LiHe₃⁷⁺ as a chain with a short middle bond: a lower bound from the local energy of a Jastrow function, built term by term from a shortlist

Two electrons move around these fixed nuclei, with positions (x, y, z) in bohr:
  1: charge 3 at (0, 0, −0.452)
  2: charge 2 at (0, 0, 0.068)
  3: charge 2 at (0, 0, 0.468)
  4: charge 2 at (0, 0, 0.988)
E is the ground-state energy. In atomic units, without the constant repulsion between the nuclei, H = −∇²/2 + V, where ∇ acts on the coordinates of both electrons, u is the distance between them, and V is 1/u plus the sum over electrons and nuclei of −(charge)/(distance). Write Δ for ∇².
A variational calculation with many Gaussians gives −25.559, a little above E (computed). The task is to prove a lower bound without a basis set.

Terms that are alike share a coefficient, and are written as sums:
  Σ is over all the nuclei
  Σ_A is over nucleus 1
  Σ_B is over nucleus 2
  Σ_C is over nucleus 3
  Σ_D is over nucleus 4
  Σ_K is over the pair (2, 3), 0.40 apart
  Σ_M is over the pair (3, 4), 0.52 apart
Inside a sum, a is an electron's distance from the first nucleus and b from the second. So |∇a| = 1 and Δa = 2/a, and c = ∇a·∇b is the cosine of the angle between the directions to the two nuclei. Also r² = x² + y² + z². A term for one electron stands for its sum over both.
Terms for both electrons depend on u and, inside a sum, on the electrons' distances a₁ and a₂ from the nucleus, on Hylleraas's coordinates s = a₁ + a₂ and t = a₁ − a₂, and on the scalar product h of their positions measured from it. In those terms p = a₁a₂, and c is instead h/p, the cosine of the angle between the electrons. Then
  |∇s|² = 2, |∇t|² = 2, |∇u|² = 2, |∇h|² = (s² + t²)/2, ∇s·∇t = 0, ∇s·∇u = s(1 − c)/u, ∇s·∇h = sc, ∇t·∇u = t(1 + c)/u, ∇t·∇h = −tc, ∇u·∇h = −u, Δs = 2s/p, Δt = −2t/p, Δu = 4/u, Δh = 0.

The local energy of φ = exp(−S) is
  W = Hφ/φ = V + ΔS/2 − |∇S|²/2.
For any state ψ, integration by parts gives ⟨ψ|H − W|ψ⟩ = ∫|∇ψ − ψ∇φ/φ|²/2 ≥ 0, so E ≥ inf W (Barta's inequality). Here S must be finite inside the region. It may have cusps, but no kink across a surface, which would add a delta function to W. W is concave in the coefficients of S, so optimizing them is a convex problem with one constraint for each configuration, and only a few constraints are active. Adding a multiple of f to S changes W at the rate Δf/2 − ∇S·∇f. It can raise the best bound by at most its coefficient times the sum of these rates, weighted by the active constraints' Lagrange multipliers. Limits are for ε → 0⁺. Where W diverges, the constraint is that its leading coefficient is not negative, and the rates are those of that coefficient. The rates use the printed coefficients. Multipliers and optimized values are only computed. The multipliers add up to 1, apart from those where W diverges, and negligible ones are left out. “Proved” means that W ≥ the bound was verified for all configurations by interval arithmetic on boxes, with 1/r as a coordinate far away, and with each pole bounded through its coefficient. In six dimensions that is costly, so only the last S is proved. To keep it affordable, the optimization holds the coefficient of each pole at a nucleus above 0.036, and that of 1/u above 0.15. The proved bound is rounded down, and the gaps and the final percentage come from the printed energies.

Start with S = α Σ_A(a) + β Σ_B(a) + γ Σ_C(a) + δ Σ_D(a), a product of orbitals on all the nuclei. W's poles at the nuclei must not be negative, so α ≥ 3, β ≥ 2, γ ≥ 2 and δ ≥ 2. But far away all the ∇a are parallel, so |∇S|² tends to at least 162, and the best bound is only −81. S needs each cusp only near its own nucleus.

The first new term comes from a scan of logarithms and reciprocals of sums over the nuclei, with constants sized from the charges and the variational calculation. Every candidate in turn is added, with all the coefficients roughly optimized, and one is picked by how much of the gap to the computed E it closes, with a penalty for its length. The other candidates shown are sampled afterwards, favouring those that gain, but leaving out any that beat it or nearly tie.

Round 1. About 220 candidates are tried for a term ηf, including these:
  f = ln(Σ_A(exp(−6a)) + Σ_B(exp(−6a)) + 0.7 Σ_C(exp(−6a)) + Σ_D(exp(−6a))).
  f = ln(Σ(exp(−2.5a))), for which, with m for the sum, ∇m = Σ((−2.5 exp(−2.5a))∇a), Δm = Σ((6.25 − 5/a) exp(−2.5a)) and Δf = Δm/m − |∇m|²/m².
  f = ln(Σ_A(exp(−6a)) + 1.5 Σ_B(exp(−6a)) + Σ_C(exp(−6a)) + Σ_D(exp(−6a))).
  f = ln(Σ(exp(−6a))), for which, with m for the sum, ∇m = Σ((−6 exp(−6a))∇a), Δm = Σ((36 − 12/a) exp(−6a)) and Δf = Δm/m − |∇m|²/m².
  f = 1/Σ(1/(2 + a)), for which, with m for the sum, ∇m = Σ((−1/(2 + a)²)∇a), Δm = Σ(2/(2 + a)³ − 2/(a(2 + a)²)) and Δf = 2|∇m|²/m³ − Δm/m².
With all the coefficients optimized again:
  f | best η | bound
  ln(Σ_A(exp(−6a)) + Σ_B(exp(−6a)) + 0.7 Σ_C(exp(−6a)) + Σ_D(exp(−6a))) | −0.36 | −29.2
  ln(Σ(exp(−2.5a))) | −1.4 | −26.9
  ln(Σ_A(exp(−6a)) + 1.5 Σ_B(exp(−6a)) + Σ_C(exp(−6a)) + Σ_D(exp(−6a))) | −0.36 | −29.2
  ln(Σ(exp(−6a))) | −0.37 | −29.4
  1/Σ(1/(2 + a)) | 42 | −27.7
Keep ln(Σ(exp(−2.5a))), so that S = α Σ_A(a) + β Σ_B(a) + γ Σ_C(a) + δ Σ_D(a) + η ln(Σ(exp(−2.5a))).
Refined further, the optimum has η ≈ −1.41, δ ≈ −0.0355, γ ≈ 0.321, β ≈ 0.04 and α ≈ 0.585, and before rounding gives inf W ≈ −26.96 (computed), which leaves a gap of 1.4 to the computed E.
At the optimum, the active constraints are:
  (1) electron 1 at (0.27, 0, −0.4), 0.27 from nucleus 1; electron 2 at (−0.27, 0, 0.49), 0.27 from nucleus 3; u ≈ 1.0: multiplier 0.71
  (2) electron 1 at (0.09, 0, 0.17), 0.14 from nucleus 2; electron 2 at (−0.25, 0, −0.53), 0.26 from nucleus 1; u ≈ 0.78: multiplier 0.29

Later terms often gain nothing until others are there, so a larger search, which is not shown, first makes a shortlist. From about 320 simple terms, sized in the same way, it adds many to S, picking each to reduce the mean square of W's shortfall below a goal near the computed E. It then drops the least useful of them until nine are left, and repeats the adding and dropping twice more.
The later rounds go back to the S of round 1, and only decide in what order to add these terms, and when to stop. Each optimizes roughly with every unused one, then fully with the three that look best, and keeps the best of those. Their pairs are tried too, and the best pair is kept instead if it does clearly better and none of the three gains much alone. Only then are the pairs shown, without near-ties. A few other terms are drawn at random for comparison. They are never kept, and are left out if they nearly tie with the best of the three, or beat it.

Round 2. The shortlist has nine candidates for a term ζf, and these look best:
  f = Σ_B(u/(2 + s)²), Δf = Σ_B(4/(u(2 + s)²) − 4s(1 − c)/(u(2 + s)³) − 4su/(p(2 + s)³) + 12u/(2 + s)⁴).
  f = Σ_A(u²/(2 + s + u)²), Δf = Σ_A(12/(2 + s + u)² − 8s(1 − c)/(2 + s + u)³ − 24u/(2 + s + u)³ − 4su²/(p(2 + s + u)³) + 12su(1 − c)/(2 + s + u)⁴ + 24u²/(2 + s + u)⁴).
  f = u, Δf = 4/u.
Others, for comparison:
  f = Σ_B(1/((0.1 + a₁²)(0.1 + a₂²))).
  f = ln(Σ_A(exp(−6a)) + Σ_B(exp(−6a)) + 2 Σ_C(exp(−6a)) + Σ_D(exp(−6a))).
With all the coefficients optimized again:
  f | rates at (1), (2) | weighted sum | best ζ | bound
  Σ_B(u/(2 + s)²) | −0.33, −0.68 | −0.43 | −0.83 | −26.76
  Σ_A(u²/(2 + s + u)²) | −0.28, −0.24 | −0.27 | −1.0 | −26.82
  u | −3.3, −2.4 | −3.0 | −0.12 | −26.79
  Σ_B(1/((0.1 + a₁²)(0.1 + a₂²))) | 100, −120 | 36 | 0.0011 | −26.93
  ln(Σ_A(exp(−6a)) + Σ_B(exp(−6a)) + 2 Σ_C(exp(−6a)) + Σ_D(exp(−6a))) | 1.8, −12 | −2.2 | no gain (meaning under about 1% of what is left to gain)
Keep Σ_B(u/(2 + s)²), so that S = α Σ_A(a) + β Σ_B(a) + γ Σ_C(a) + δ Σ_D(a) + η ln(Σ(exp(−2.5a))) + ζ Σ_B(u/(2 + s)²).
Refined further, the optimum has ζ ≈ −0.826, η ≈ −1.41, δ ≈ 0.0303, γ ≈ 0.281, β ≈ 0.0155 and α ≈ 0.619, and before rounding gives inf W ≈ −26.76 (computed), which leaves a gap of 1.2.
At the optimum, the active constraints are:
  (1) electron 1 at (0.26, 0, −0.44), 0.26 from nucleus 1; electron 2 at (0.27, 0, 0.46), 0.27 from nucleus 3; u ≈ 0.90: multiplier 0.74
  (2) electron 1 at (0.16, 0, 0.19), 0.20 from nucleus 2; electron 2 at (0.26, 0, −0.51), 0.27 from nucleus 1; u ≈ 0.71: multiplier 0.19
  (3) electron 1 at (0.04, 0, 0.15), 0.091 from nucleus 2; electron 2 at (0.27, 0, 0.57), 0.29 from nucleus 3; u ≈ 0.48: multiplier 0.07
  (4) electron 1 at (ε, 0, 0.068), on nucleus 2; electron 2 at (0.6/ε, 0, −0.8/ε), far away: εW → β − 1.44η − 2 (to three digits), multiplier 0.18

Round 3. The shortlist has eight candidates for a term κf, and these look best:
  f = Σ(t²u/(0.3 + s)³), Δf = Σ(4t²(2 + c)/(u(0.3 + s)³) + 4u/(0.3 + s)³ − 4t²u/(p(0.3 + s)³) + 6st²(c − 1)/(u(0.3 + s)⁴) − 6st²u/(p(0.3 + s)⁴) + 24t²u/(0.3 + s)⁵).
  f = Σ(t²/(0.5 + u)), Δf = Σ(4/(0.5 + u) − 4t²/(p(0.5 + u)) − 4t²(2 + c)/(u(0.5 + u)²) + 4t²/(0.5 + u)³).
  f = ln(Σ_A(exp(−2.5a)) + Σ_B(exp(−2.5a)) + Σ_C(exp(−2.5a)) + 0.2 Σ_D(exp(−2.5a))).
Others, for comparison:
  f = Σ_K((a − b)²/(a + b)²), Δf = Σ_K(4(a − b)/(a(a + b)²) − 4(a − b)/(b(a + b)²) + 4(1 − c)/(a + b)² − 4(a − b)²/(a(a + b)³) − 4(a − b)²/(b(a + b)³) + 12(1 + c)(a − b)²/(a + b)⁴).
  f = Σ_D(a²/(0.3 + a)), Δf = Σ_D(6/(0.3 + a) − 6a/(0.3 + a)² + 2a²/(0.3 + a)³).
  f = Σ_B(u²/(0.5 + s)²), Δf = Σ_B(12/(0.5 + s)² − 8s(1 − c)/(0.5 + s)³ − 4su²/(p(0.5 + s)³) + 12u²/(0.5 + s)⁴).
The rates are left out, because not all their weighted sums are reliable.
With all the coefficients optimized again:
  f | best κ | bound
  Σ(t²u/(0.3 + s)³) | 0.068 | −26.65
  Σ(t²/(0.5 + u)) | −0.055 | −26.65
  ln(Σ_A(exp(−2.5a)) + Σ_B(exp(−2.5a)) + Σ_C(exp(−2.5a)) + 0.2 Σ_D(exp(−2.5a))) | −0.53 | −26.62
  Σ_K((a − b)²/(a + b)²) | no gain
  Σ_D(a²/(0.3 + a)) | 0.53 | −26.74
  Σ_B(u²/(0.5 + s)²) | 0.14 | −26.69
Keep ln(Σ_A(exp(−2.5a)) + Σ_B(exp(−2.5a)) + Σ_C(exp(−2.5a)) + 0.2 Σ_D(exp(−2.5a))), so that S = α Σ_A(a) + β Σ_B(a) + γ Σ_C(a) + δ Σ_D(a) + η ln(Σ(exp(−2.5a))) + ζ Σ_B(u/(2 + s)²) + κ ln(Σ_A(exp(−2.5a)) + Σ_B(exp(−2.5a)) + Σ_C(exp(−2.5a)) + 0.2 Σ_D(exp(−2.5a))).
Refined further, the optimum has κ ≈ −0.53, ζ ≈ −0.997, η ≈ −0.872, δ ≈ 0.11, γ ≈ 0.221, β ≈ 0.00389 and α ≈ 0.607, and before rounding gives inf W ≈ −26.62 (computed), which leaves a gap of 1.1.
At the optimum, the active constraints are:
  (1) electron 1 at (0.26, 0, −0.41), 0.26 from nucleus 1; electron 2 at (0.3, 0, 0.49), 0.30 from nucleus 3; u ≈ 0.90: multiplier 0.35
  (2) electron 1 at (0.2, 0, 0.22), 0.25 from nucleus 2; electron 2 at (0.26, 0, −0.47), 0.26 from nucleus 1; u ≈ 0.69: multiplier 0.35
  (3) electron 1 at (0.25, 0, −0.48), 0.25 from nucleus 1; electron 2 at (0.2, 0, 0.22), 0.25 from nucleus 2; u ≈ 0.70: multiplier 0.18
  (4) electron 1 at (0.08, 0, 0.17), 0.13 from nucleus 2; electron 2 at (0.02, 0, 1.19), 0.20 from nucleus 4; u ≈ 1.0: multiplier 0.07
  (5) electron 1 at (0.08, 0, 0.15), 0.11 from nucleus 2; electron 2 at (0.32, 0, 0.63), 0.36 from nucleus 3; u ≈ 0.54: multiplier 0.05

Round 4. The shortlist has seven candidates for a term νf, and these look best:
  f = Σ(t²u/(0.3 + s)³).
  f = Σ(t²/(0.5 + u)).
  f = ln(Σ_A(exp(−4a)) + 0.2 Σ_B(exp(−4a)) + Σ_C(exp(−4a)) + Σ_D(exp(−4a))).
Others, for comparison:
  f = Σ_A(t²/(1 + u)), Δf = Σ_A(4/(1 + u) − 4t²/(p(1 + u)) − 4t²(2 + c)/(u(1 + u)²) + 4t²/(1 + u)³).
  f = ln(Σ_A(exp(−6a)) + 5 Σ_B(exp(−6a)) + Σ_C(exp(−6a)) + Σ_D(exp(−6a))).
  f = Σ_B(ln(2 + s)), Δf = Σ_B(2s/(p(2 + s)) − 2/(2 + s)²).
  f = Σ_K((a − b)²/(a + b)²).
With all the coefficients optimized again:
  f | rates at (1), (2), (3), (4), (5) | weighted sum | best ν | bound
  Σ(t²u/(0.3 + s)³) | 2.6, 2.3, 2.2, −4.7, 0.72 | 1.8 | 0.071 | −26.52
  Σ(t²/(0.5 + u)) | −1.4, −5.1, −5.3, −15, −7.4 | −4.6 | −0.054 | −26.47
  ln(Σ_A(exp(−4a)) + 0.2 Σ_B(exp(−4a)) + Σ_C(exp(−4a)) + Σ_D(exp(−4a))) | 0.82, −1.4, −1.8, −8.3, −5.4 | −1.4 | −0.067 | −26.57
  Σ_A(t²/(1 + u)) | −0.588, 0.959, 0.921, −3.58, −1.00 | −0.0050 | no gain
  ln(Σ_A(exp(−6a)) + 5 Σ_B(exp(−6a)) + Σ_C(exp(−6a)) + Σ_D(exp(−6a))) | 13.4, 0.0281, −0.608, −32.6, −26.7 | 0.97 | 0.027 | −26.61
  Σ_B(ln(2 + s)) | −0.64, 0.015, −0.0021, 0.65, 1.8 | −0.084 | −0.96 | −26.58
  Σ_K((a − b)²/(a + b)²) | 2.1, 6.5, 6.5, 7.7, 2.3 | 4.8 | 0.0093 | −26.60
Keep Σ(t²/(0.5 + u)), so that S = α Σ_A(a) + β Σ_B(a) + γ Σ_C(a) + δ Σ_D(a) + η ln(Σ(exp(−2.5a))) + ζ Σ_B(u/(2 + s)²) + κ ln(Σ_A(exp(−2.5a)) + Σ_B(exp(−2.5a)) + Σ_C(exp(−2.5a)) + 0.2 Σ_D(exp(−2.5a))) + ν Σ(t²/(0.5 + u)).
Refined further, the optimum has ν ≈ −0.0552, κ ≈ −0.61, ζ ≈ −1.09, η ≈ −0.734, δ ≈ 0.244, γ ≈ 0.107, β ≈ 0.0627 and α ≈ 0.661, and before rounding gives inf W ≈ −26.47 (computed), which leaves a gap of 0.91.
At the optimum, the active constraints are:
  (1) electron 1 at (0.11, 0.23, −0.42), 0.26 from nucleus 1; electron 2 at (0.29, 0, 0.31), 0.33 from nucleus 3; u ≈ 0.79: multiplier 0.771
  (2) electron 1 at (0.02, 0.01, 0.18), 0.11 from nucleus 2; electron 2 at (0.26, 0, 0.48), 0.26 from nucleus 3; u ≈ 0.38: multiplier 0.13
  (3) electron 1 at (0, 0, 1.18), 0.19 from nucleus 4; electron 2 at (0.17, 0, −0.59), 0.22 from nucleus 1; u ≈ 1.8: multiplier 0.06
  (4) electron 1 at (0, 0, 1.18), 0.19 from nucleus 4; electron 2 at (0.09, 0, −0.63), 0.20 from nucleus 1; u ≈ 1.8: multiplier 0.03
  (5) electron 1 at (−0.04, 0.09, 0.18), 0.15 from nucleus 2; electron 2 at (0.27, 0, 0.48), 0.27 from nucleus 3; u ≈ 0.44: multiplier 0.009
  (6) electron 1 at (ε², 0, 0.068), on nucleus 2; electron 2 at (ε, 0, 0.068 + 0.1ε), on nucleus 2; u → 0: ε²W → β − 1.44η − 1.51κ − 2 (to three digits), multiplier 0.13

Round 5. The shortlist has six candidates for a term τf, and these look best:
  f = ln(Σ(a)), for which, with m for the sum, ∇m = Σ((1)∇a), Δm = Σ(2/a) and Δf = Δm/m − |∇m|²/m².
  f = Σ(t²u/(0.3 + s)³).
  f = ln(Σ_A(exp(−4a)) + 0.2 Σ_B(exp(−4a)) + Σ_C(exp(−4a)) + Σ_D(exp(−4a))).
Others, for comparison:
  f = Σ_A(h²/(0.3 + s)⁴), Δf = Σ_A((s² + t²)/(0.3 + s)⁴ − 8h²s/(p(0.3 + s)⁵) − 16hsc/(0.3 + s)⁵ + 40h²/(0.3 + s)⁶).
  f = Σ_B(1/(0.3 + s)), Δf = Σ_B(4/(0.3 + s)³ − 2s/(p(0.3 + s)²)).
  f = ln(30 Σ_A(exp(−4a)) + Σ_B(exp(−4a)) + Σ_C(exp(−4a)) + Σ_D(exp(−4a))).
With all the coefficients optimized again:
  f | rates at (1), (2), (3), (4), (5), (6) | weighted sum | best τ | bound
  ln(Σ(a)) | −1.3, 8.1, −6.0, −6.4, 5.3, 0.54 | −0.38 | −0.30 | −26.39
  Σ(t²u/(0.3 + s)³) | 2.5, 2.2, −1.4, −2.0, 2.0, 0 | 2.1 | 0.10 | −26.31
  ln(Σ_A(exp(−4a)) + 0.2 Σ_B(exp(−4a)) + Σ_C(exp(−4a)) + Σ_D(exp(−4a))) | 0.11, −12, −1.8, −2.8, −7.8, −1.4 | −1.9 | −0.058 | −26.41
  Σ_A(h²/(0.3 + s)⁴) | 0.19, −0.21, −0.021, −0.12, −0.13, 0 | 0.11 | 0.15 | −26.45
  Σ_B(1/(0.3 + s)) | 1.6, −5.7, 1.6, 1.7, −2.5, −11 | −0.81 | no gain
  ln(30 Σ_A(exp(−4a)) + Σ_B(exp(−4a)) + Σ_C(exp(−4a)) + Σ_D(exp(−4a))) | 0.471, −1.01, −1.22, −2.07, 1.40, −0.804 | 0.0046 | no gain
Keep Σ(t²u/(0.3 + s)³), so that S = α Σ_A(a) + β Σ_B(a) + γ Σ_C(a) + δ Σ_D(a) + η ln(Σ(exp(−2.5a))) + ζ Σ_B(u/(2 + s)²) + κ ln(Σ_A(exp(−2.5a)) + Σ_B(exp(−2.5a)) + Σ_C(exp(−2.5a)) + 0.2 Σ_D(exp(−2.5a))) + ν Σ(t²/(0.5 + u)) + τ Σ(t²u/(0.3 + s)³).
Refined further, the optimum has τ ≈ 0.0999, ν ≈ −0.0565, κ ≈ −0.659, ζ ≈ −1.41, η ≈ −0.744, δ ≈ 0.3, γ ≈ 0.0209, β ≈ 0.0311 and α ≈ 0.648, and before rounding gives inf W ≈ −26.31 (computed), which leaves a gap of 0.75.
At the optimum, the active constraints are:
  (1) electron 1 at (0.34, 0, −0.36), 0.35 from nucleus 1; electron 2 at (0.14, 0.29, 0.27), 0.38 from nuclei 2 and 3; u ≈ 0.72: multiplier 0.72
  (2) electron 1 at (−0.01, 0, 0.19), 0.12 from nucleus 2; electron 2 at (0.35, 0, 0.39), 0.36 from nucleus 3; u ≈ 0.41: multiplier 0.19
  (3) electron 1 at (0, 0, −0.62), 0.17 from nucleus 1; electron 2 at (0, 0, 1.19), 0.20 from nucleus 4; u ≈ 1.8: multiplier 0.06
  (4) electron 1 at (0, 0, 0.2), 0.13 from nucleus 2; electron 2 at (0, 0, 1.19), 0.20 from nucleus 4; u ≈ 0.99: multiplier 0.03
  (5) electron 1 at (ε, 0, −0.452), on nucleus 1; electron 2 at (0.32, 0, −0.99), 0.63 from nucleus 1; u ≈ 0.63: εW → α − 1.79η − 1.81κ − 1.11ν − 1.99τ − 3 (to three digits), multiplier 0.76
  (6) electron 1 at (ε, 0, 0.468), on nucleus 3; electron 2 at (0.12, 0, −0.14), 0.24 from nucleus 2; u ≈ 0.62: εW → γ − 1.44η − 1.64κ − 1.11ν − 1.99τ − 2 (to three digits), multiplier 0.011

Round 6. The shortlist has five candidates for a term ξf, and these look best:
  f = ln(Σ_A(exp(−4a)) + 0.2 Σ_B(exp(−4a)) + Σ_C(exp(−4a)) + Σ_D(exp(−4a))).
  f = ln(Σ(a)).
  f = Σ_K(b/(1 + a)), Δf = Σ_K(2/(b(1 + a)) − 2b/(a(1 + a)²) − 2c/(1 + a)² + 2b/(1 + a)³).
With all the coefficients optimized again:
  f | rates at (1), (2), (3), (4), (5), (6) | weighted sum | best ξ | bound
  ln(Σ_A(exp(−4a)) + 0.2 Σ_B(exp(−4a)) + Σ_C(exp(−4a)) + Σ_D(exp(−4a))) | 5.9, −8.5, −5.1, −11, −3.8, −3.4 | −0.93 | −0.049 | −26.291
  ln(Σ(a)) | −2.2, 7.0, −6.5, 4.5, 0.35, 0.54 | −0.24 | −0.21 | −26.285
  Σ_K(b/(1 + a)) | −0.38, 3.8, −2.1, 3.1, 0, 0.71 | 0.42 | 0.095 | −26.293
Some pairs, as ξf + θg:
  f | g | best ξ, θ | bound
  ln(Σ_A(exp(−4a)) + 0.2 Σ_B(exp(−4a)) + Σ_C(exp(−4a)) + Σ_D(exp(−4a))) | Σ_K(b/(1 + a)) | −0.049, 0.14 | −26.25
  ln(Σ(a)) | ln(Σ_A(exp(−4a)) + 0.2 Σ_B(exp(−4a)) + Σ_C(exp(−4a)) + Σ_D(exp(−4a))) | −0.26, −0.049 | −26.25
  ln(Σ(a)) | Σ_K(b/(1 + a)) | −0.36, 0.44 | −26.13
Keep ln(Σ(a)) and Σ_K(b/(1 + a)), so that S = α Σ_A(a) + β Σ_B(a) + γ Σ_C(a) + δ Σ_D(a) + η ln(Σ(exp(−2.5a))) + ζ Σ_B(u/(2 + s)²) + κ ln(Σ_A(exp(−2.5a)) + Σ_B(exp(−2.5a)) + Σ_C(exp(−2.5a)) + 0.2 Σ_D(exp(−2.5a))) + ν Σ(t²/(0.5 + u)) + τ Σ(t²u/(0.3 + s)³) + ξ ln(Σ(a)) + θ Σ_K(b/(1 + a)).
Refined further, the optimum has θ ≈ 0.41, ξ ≈ −0.346, τ ≈ 0.0736, ν ≈ −0.0528, κ ≈ −0.685, ζ ≈ −1.37, η ≈ −0.731, δ ≈ 0.368, γ ≈ −0.153, β ≈ 0.308 and α ≈ 0.696, and before rounding gives inf W ≈ −26.13 (computed), which leaves a gap of 0.57.
At the optimum, the active constraints with the largest multipliers, apart from those where W diverges, are:
  (1) electron 1 at (0.2, 0.17, 0.34), 0.29 from nucleus 3; electron 2 at (0.27, 0, −0.31), 0.31 from nucleus 1; u ≈ 0.68: multiplier 0.8
  (2) electron 1 at (0, 0, −0.84), 0.39 from nucleus 1; electron 2 at (0, 0, 1/ε), far away: multiplier 0.06
  (3) electron 1 at (0.15, 0, 0.18), 0.19 from nucleus 2; electron 2 at (−0.04, 0, 1.3), 0.31 from nucleus 4; u ≈ 1.1: multiplier 0.05
  (4) electron 1 at (−0.1, 0, 0.56), 0.14 from nucleus 3; electron 2 at (0.32, 0, −0.36), 0.33 from nucleus 1; u ≈ 1.0: multiplier 0.05

Round 7. The shortlist has three candidates for a term ωf:
  f = ln(Σ_A(exp(−4a)) + 0.2 Σ_B(exp(−4a)) + Σ_C(exp(−4a)) + Σ_D(exp(−4a))).
  f = Σ_A(u²/(2 + s + u)²).
  f = u.
Others, for comparison:
  f = z²/(0.03 + r²)², Δf = 2/(0.03 + r²)² − 28z²/(0.03 + r²)³ + 24r²z²/(0.03 + r²)⁴.
  f = Σ(t⁴/(0.3 + s)⁴), Δf = Σ(24t²/(0.3 + s)⁴ − 8t⁴/(p(0.3 + s)⁴) − 8st⁴/(p(0.3 + s)⁵) + 40t⁴/(0.3 + s)⁶).
With all the coefficients optimized again:
  f | best ω | bound
  ln(Σ_A(exp(−4a)) + 0.2 Σ_B(exp(−4a)) + Σ_C(exp(−4a)) + Σ_D(exp(−4a))) | −0.034 | −26.104
  Σ_A(u²/(2 + s + u)²) | 0.66 | −26.095
  u | no gain
  z²/(0.03 + r²)² | no gain
  Σ(t⁴/(0.3 + s)⁴) | −0.046 | −26.111
Some pairs, as ωf + σg:
  f | g | best ω, σ | bound
  Σ_A(u²/(2 + s + u)²) | u | 1.8, −0.21 | −26.02
  Σ_A(u²/(2 + s + u)²) | ln(Σ_A(exp(−4a)) + 0.2 Σ_B(exp(−4a)) + Σ_C(exp(−4a)) + Σ_D(exp(−4a))) | 0.73, −0.024 | −26.08
  ln(Σ_A(exp(−4a)) + 0.2 Σ_B(exp(−4a)) + Σ_C(exp(−4a)) + Σ_D(exp(−4a))) | u | −0.042, −0.11 | −26.09
Keep Σ_A(u²/(2 + s + u)²) and u, so that S = α Σ_A(a) + β Σ_B(a) + γ Σ_C(a) + δ Σ_D(a) + η ln(Σ(exp(−2.5a))) + ζ Σ_B(u/(2 + s)²) + κ ln(Σ_A(exp(−2.5a)) + Σ_B(exp(−2.5a)) + Σ_C(exp(−2.5a)) + 0.2 Σ_D(exp(−2.5a))) + ν Σ(t²/(0.5 + u)) + τ Σ(t²u/(0.3 + s)³) + ξ ln(Σ(a)) + θ Σ_K(b/(1 + a)) + ω Σ_A(u²/(2 + s + u)²) + σu.
Refined further, the optimum has σ ≈ −0.209, ω ≈ 1.78, θ ≈ 0.593, ξ ≈ −0.524, τ ≈ 0.0686, ν ≈ −0.0555, κ ≈ −0.769, ζ ≈ −0.866, η ≈ −0.668, δ ≈ 0.458, γ ≈ −0.242, β ≈ 0.459 and α ≈ 0.747, and before rounding gives inf W ≈ −26.02 (computed), which leaves a gap of 0.46.
At the optimum, the active constraints with the largest multipliers, apart from those where W diverges, are:
  (1) electron 1 at (0.08, 0.243, 0.367), 0.28 from nucleus 3; electron 2 at (0.271, 0, −0.329), 0.30 from nucleus 1; u ≈ 0.76: multiplier 0.78
  (2) electron 1 at (0.26, 0, −0.3), 0.30 from nucleus 1; electron 2 at (0.03, 0, 1.34), 0.35 from nucleus 4; u ≈ 1.7: multiplier 0.08
  (3) electron 1 at (0.15, 0, 0.16), 0.18 from nucleus 2; electron 2 at (0.24, 0, 0.44), 0.24 from nucleus 3; u ≈ 0.29: multiplier 0.07
  (4) electron 1 at (−0.03, 0, 1.58), 0.59 from nucleus 4; electron 2 at (0.79, 0, 2.16), 1.4 from nucleus 4; u ≈ 1.0: multiplier 0.04

Round 8. The shortlist has one candidate for a term λf:
  f = ln(Σ_A(exp(−4a)) + 0.2 Σ_B(exp(−4a)) + Σ_C(exp(−4a)) + Σ_D(exp(−4a))).
Others, for comparison:
  f = Σ_M(1/(a² + b²)), Δf = Σ_M(−12/(a² + b²)² + 8a²/(a² + b²)³ + 8b²/(a² + b²)³ + 16abc/(a² + b²)³).
  f = ln(Σ_A(exp(−4a)) + Σ_B(exp(−4a)) + 0.2 Σ_C(exp(−4a)) + Σ_D(exp(−4a))).
With all the coefficients optimized again:
  f | best λ | bound
  ln(Σ_A(exp(−4a)) + 0.2 Σ_B(exp(−4a)) + Σ_C(exp(−4a)) + Σ_D(exp(−4a))) | −0.031 | −25.98
  Σ_M(1/(a² + b²)) | 0.00096 | −26.01
  ln(Σ_A(exp(−4a)) + Σ_B(exp(−4a)) + 0.2 Σ_C(exp(−4a)) + Σ_D(exp(−4a))) | 0.033 | −26.01
Keep ln(Σ_A(exp(−4a)) + 0.2 Σ_B(exp(−4a)) + Σ_C(exp(−4a)) + Σ_D(exp(−4a))), so that S = α Σ_A(a) + β Σ_B(a) + γ Σ_C(a) + δ Σ_D(a) + η ln(Σ(exp(−2.5a))) + ζ Σ_B(u/(2 + s)²) + κ ln(Σ_A(exp(−2.5a)) + Σ_B(exp(−2.5a)) + Σ_C(exp(−2.5a)) + 0.2 Σ_D(exp(−2.5a))) + ν Σ(t²/(0.5 + u)) + τ Σ(t²u/(0.3 + s)³) + ξ ln(Σ(a)) + θ Σ_K(b/(1 + a)) + ω Σ_A(u²/(2 + s + u)²) + σu + λ ln(Σ_A(exp(−4a)) + 0.2 Σ_B(exp(−4a)) + Σ_C(exp(−4a)) + Σ_D(exp(−4a))).
Refined further, the optimum has λ ≈ −0.0341, σ ≈ −0.224, ω ≈ 1.87, θ ≈ 0.649, ξ ≈ −0.539, τ ≈ 0.0606, ν ≈ −0.0599, κ ≈ −0.774, ζ ≈ −0.733, η ≈ −0.586, δ ≈ 0.495, γ ≈ −0.305, β ≈ 0.542 and α ≈ 0.743, and before rounding gives inf W ≈ −25.98 (computed), which leaves a gap of 0.42.

With the coefficients rounded one at a time, optimizing the rest again, and with room left for the interval arithmetic,
  S = 0.73 Σ_A(a) + 0.503 Σ_B(a) − 0.283 Σ_C(a) + 0.482 Σ_D(a) − 0.58 ln(Σ(exp(−2.5a))) − 0.75 Σ_B(u/(2 + s)²) − 0.8 ln(Σ_A(exp(−2.5a)) + Σ_B(exp(−2.5a)) + Σ_C(exp(−2.5a)) + 0.2 Σ_D(exp(−2.5a))) − 0.06 Σ(t²/(0.5 + u)) + 0.07 Σ(t²u/(0.3 + s)³) − 0.52 ln(Σ(a)) + 0.6 Σ_K(b/(1 + a)) + 1.8 Σ_A(u²/(2 + s + u)²) − 0.22u − 0.03 ln(Σ_A(exp(−4a)) + 0.2 Σ_B(exp(−4a)) + Σ_C(exp(−4a)) + Σ_D(exp(−4a)))
is proved to give E ≥ −26.03. Without the electrons' repulsion the energy would be −27.41 (computed), so the bound recovers about 75% of what the repulsion adds.